Handy–Bessis bounds for the potential 0.1x⁴ + 2x³ − 6x on x > 0

A particle is held in x > 0 by a hard wall, where ψ = 0. It has H = ½p² + V, with V = 0.1x⁴ + 2x³ − 6x and ħ = m = 1. Bound the lowest level, E₀.

Bounds, including derived ones, are rounded outwards (lower ones down, upper ones up). Widths and widening factors come from the printed numbers.

The lowest state has no node, so μₜ = ∫xᵗψ dx are the moments of a positive measure. For a test function h, (H − E)h = R with
  R = −0.5h″ + (0.1x⁴ + 2x³ − 6x − E)h.
At E = E₀, ∫Rψ dx = −σh(0), where σ = 0.5|ψ′| at x = 0. Taking h = xᵗ gives
  0.1μₜ₊₄ + 2μₜ₊₃ − 6μₜ₊₁ − Eμₜ − 0.5t(t − 1)μₜ₋₂ + σδₜ₀ = 0
With μ₀ = 1, in terms of E, μ₁, μ₂, μ₃ and μ₄,
  σ = E + 6μ₁ − 2μ₃ − 0.1μ₄
  μ₅ = 10Eμ₁ + 60μ₂ − 20μ₄
  μ₆ = 10 − 200Eμ₁ − 1200μ₂ + 10Eμ₂ + 60μ₃ + 400μ₄
  μ₇ = −200 + 30μ₁ + 4000Eμ₁ + 24000μ₂ − 200Eμ₂ − 1200μ₃ + 10Eμ₃ − 7940μ₄

Their Hankel matrix must be positive, also when weighted by x. For instance,
  μ₃μ₅ − μ₄² = 10Eμ₁μ₃ + 60μ₂μ₃ − 20μ₃μ₄ − μ₄² ≥ 0
  μ₄μ₆ − μ₅² = 10μ₄ − 100E²μ₁² − 1200Eμ₁μ₂ + 200Eμ₁μ₄ − 3600μ₂² + 1200μ₂μ₄ + 10Eμ₂μ₄ + 60μ₃μ₄ ≥ 0
Where that fails, some h has R > 0 and is not negative at a wall, which the integral above forbids at E₀. At E = −3,
  h = x⁴ − 15x² + 23x + 0.5
  h″ = 12x² − 30
  R = 0.1x⁸ + 2x⁷ − 1.5x⁶ − 33.7x⁵ + 49.05x⁴ + 91x³ − 189x² + 66x + 16.5
R is positive for x > 0, with minimum 0.33 at x ≈ 1.04. As h > 0 too, the local energy E + R/h exceeds E, and E₀ > −3 (Barta).
At E = −1.6,
  h = x⁶ − 5.6x⁵ + 9x⁴ − x³ − 3.9x² − 2.5x + 0.02
  h″ = 30x⁴ − 112x³ + 108x² − 6x − 7.8
  R = 0.1x¹⁰ + 1.44x⁹ − 10.3x⁸ + 11.9x⁷ + 32.81x⁶ − 71.01x⁵ + 0.402x⁴ + 77.84x³ − 45.24x² − 1.12x + 3.932
R is positive for x > 0, with minimum 0.023 at x ≈ 0.596. Here h(0) = 0.02, and h changes sign at x ≈ 0.00790 and 1.90. Kept only where h < 0, so that hR < 0, the test function is a trial state of energy below E, so E₀ < −1.6.
The table has the best bounds found as more moments are used, each with an exactly checked h. Diagonalization guides the search for E. The interval's width is relative to the first excitation energy, E₁ − E₀ ≈ 4.34.

moments up to | matrix size | E₀ | width | seconds
x⁴ | 3 | ≥ −4.0 | — | 0.02
x⁶ | 4 | ≥ −4.0 | — | 0.02
x⁸ | 5 | ≥ −2.7 | — | 0.02
x¹⁰ | 6 | [−2.7, −1.69] | 0.23 | 0.03
x¹² | 7 | [−2.04, −1.72] | 0.074 | 0.04
x¹⁴ | 8 | [−2.017, −1.945] | 0.017 | 0.05
x¹⁶ | 9 | [−1.974, −1.957] | 0.0039 | 0.05
x²⁰ | 11 | [−1.96801, −1.96744] | 1.3×10⁻⁴ | 0.08
x²⁴ | 13 | [−1.967741, −1.967713] | 6.5×10⁻⁶ | 0.1
x²⁸ | 15 | [−1.9677202, −1.96771906] | 2.6×10⁻⁷ | 0.2

With moments up to x¹²: leaving out the matrix weighted by x widens the interval to [−2.8, 0.5], by a factor of 10. Any positive factor may multiply both the measure and the test function, which changes the recursion. With moments up to x¹², and factors scaled to the diagonalized state's size:

factor | E₀ | width
exp(−0.6x) | [−2.04, −1.80] | 0.055
exp(−1.6x) | [−2.14, −1.91] | 0.053
exp(−4x) | [−2.06, −1.79] | 0.062
exp(−0.3x²) | [−2.011, −1.91] | 0.023
exp(−0.7x²) | [−2.002, −1.962] | 0.0092
exp(−2x²) | [−1.974, −1.90] | 0.017

With the factor exp(−0.7x²),
  R = −0.5h″ + 1.4xh′ + (0.1x⁴ + 2x³ − 0.98x² − 6x + 0.7 − E)h
  0.1μₜ₊₄ + 2μₜ₊₃ − 0.98μₜ₊₂ − 6μₜ₊₁ + [0.7(2t + 1) − E]μₜ − 0.5t(t − 1)μₜ₋₂ + σδₜ₀ = 0
At E = −2.02,
  h = x⁶ − 3.6x⁵ + 1.6x⁴ + 3.2x³ − 0.4x² + 3.6x + 0.001
  h′ = 6x⁵ − 18x⁴ + 6.4x³ + 9.6x² − 0.8x + 3.6
  h″ = 30x⁴ − 72x³ + 19.2x² + 19.2x − 0.8
  R = 0.1x¹⁰ + 1.64x⁹ − 8.02x⁸ + 1.048x⁷ + 37.512x⁶ − 48.168x⁵ − 13.2959x⁴ + 57.018x³ − 33.40898x² + 5.226x + 0.40272
R is positive for x > 0, with minimum 0.0033 at x ≈ 1.13. Also h > 0, so E₀ > −2.02.
At E = −1.96,
  h = x⁸ − 6.8x⁷ + 16x⁶ − 16.2x⁵ + 12.9x⁴ − 11.6x³ − 0.04x² − 7.67x + 0.003
  h′ = 8x⁷ − 47.6x⁶ + 96x⁵ − 81x⁴ + 51.6x³ − 34.8x² − 0.08x − 7.67
  h″ = 56x⁶ − 285.6x⁵ + 480x⁴ − 324x³ + 154.8x² − 69.6x − 0.08
  R = 0.1x¹² + 1.32x¹¹ − 12.98x¹⁰ + 31.044x⁹ + 7.87x⁸ − 140.212x⁷ + 210.314x⁶ − 80.571x⁵ − 79.1465x⁴ + 90.1866x³ − 31.60134x² + 3.6418x + 0.04798
R is positive for x > 0, with minimum 0.0059 at x ≈ 0.936. Here h(0) = 0.003, and h changes sign at x ≈ 3.91×10⁻⁴ and 2.44, so E₀ < −1.96.

moments up to | E₀ with this factor | width | seconds
x⁴ | ≥ −4.3 | — | 0.02
x⁶ | ≥ −2.8 | — | 0.02
x⁸ | [−2.8, −1.75] | 0.24 | 0.03
x¹⁰ | [−2.005, −1.77] | 0.054 | 0.03
x¹² | [−2.002, −1.962] | 0.0092 | 0.04
x¹⁴ | [−1.9689, −1.9629] | 0.0014 | 0.05
x¹⁶ | [−1.9685, −1.96753] | 2.2×10⁻⁴ | 0.05
x²⁰ | [−1.967731, −1.9677142] | 3.9×10⁻⁶ | 0.09
x²⁴ | [−1.96771942, −1.96771914] | 6.5×10⁻⁸ | 0.1

Let E* be the lowest level for V = 0.1x⁴ + 2x³ − 3x. With test functions exp(−0.7x²) h,
  R = −0.5h″ + 1.4xh′ + (0.1x⁴ + 2x³ − 0.98x² − 3x + 0.7 − E)h
  0.1μₜ₊₄ + 2μₜ₊₃ − 0.98μₜ₊₂ − 3μₜ₊₁ + [0.7(2t + 1) − E]μₜ − 0.5t(t − 1)μₜ₋₂ + σδₜ₀ = 0
  σ = −0.7 + E + 3μ₁ + 0.98μ₂ − 2μ₃ − 0.1μ₄
  μ₅ = −21μ₁ + 10Eμ₁ + 30μ₂ + 9.8μ₃ − 20μ₄
  μ₆ = 10 + 420μ₁ − 200Eμ₁ − 635μ₂ + 10Eμ₂ − 166μ₃ + 409.8μ₄
At E = 0.7,
  h = x⁶ − 10x⁴ + 10x³ − 1.3x² + 15.6x + 0.01
  h′ = 6x⁵ − 40x³ + 30x² − 2.6x + 15.6
  h″ = 30x⁴ − 120x² + 60x − 2.6
  R = 0.1x¹⁰ + 2x⁹ − 1.98x⁸ − 22x⁷ + 38.07x⁶ + 19.16x⁵ − 68.525x⁴ + 30.632x³ + 9.5502x² − 8.19x + 1.3
R is positive for x > 0, with minimum 0.017 at x ≈ 0.895. Also h > 0, so E* > 0.7.
At E = 0.9,
  h = x⁶ − 10x⁵ + 30x⁴ − 20x³ − 2x² − 25x + 0.2
  h′ = 6x⁵ − 50x⁴ + 120x³ − 60x² − 4x − 25
  h″ = 30x⁴ − 200x³ + 360x² − 120x − 4
  R = 0.1x¹⁰ + x⁹ − 17.98x⁸ + 64.8x⁷ − 31.4x⁶ − 144.9x⁵ + 158.98x⁴ + 50.9x³ − 110.396x² + 29.4x + 1.96
R is positive for x > 0, with minimum 0.22 at x ≈ 0.630. Here h(0) = 0.2, and h changes sign at x ≈ 0.00799 and 1.92, so E* < 0.9.
Moments up to x²⁴ put E* in [0.73680348, 0.73680357], and E* − E₀ in [2.70452262, 2.70452299].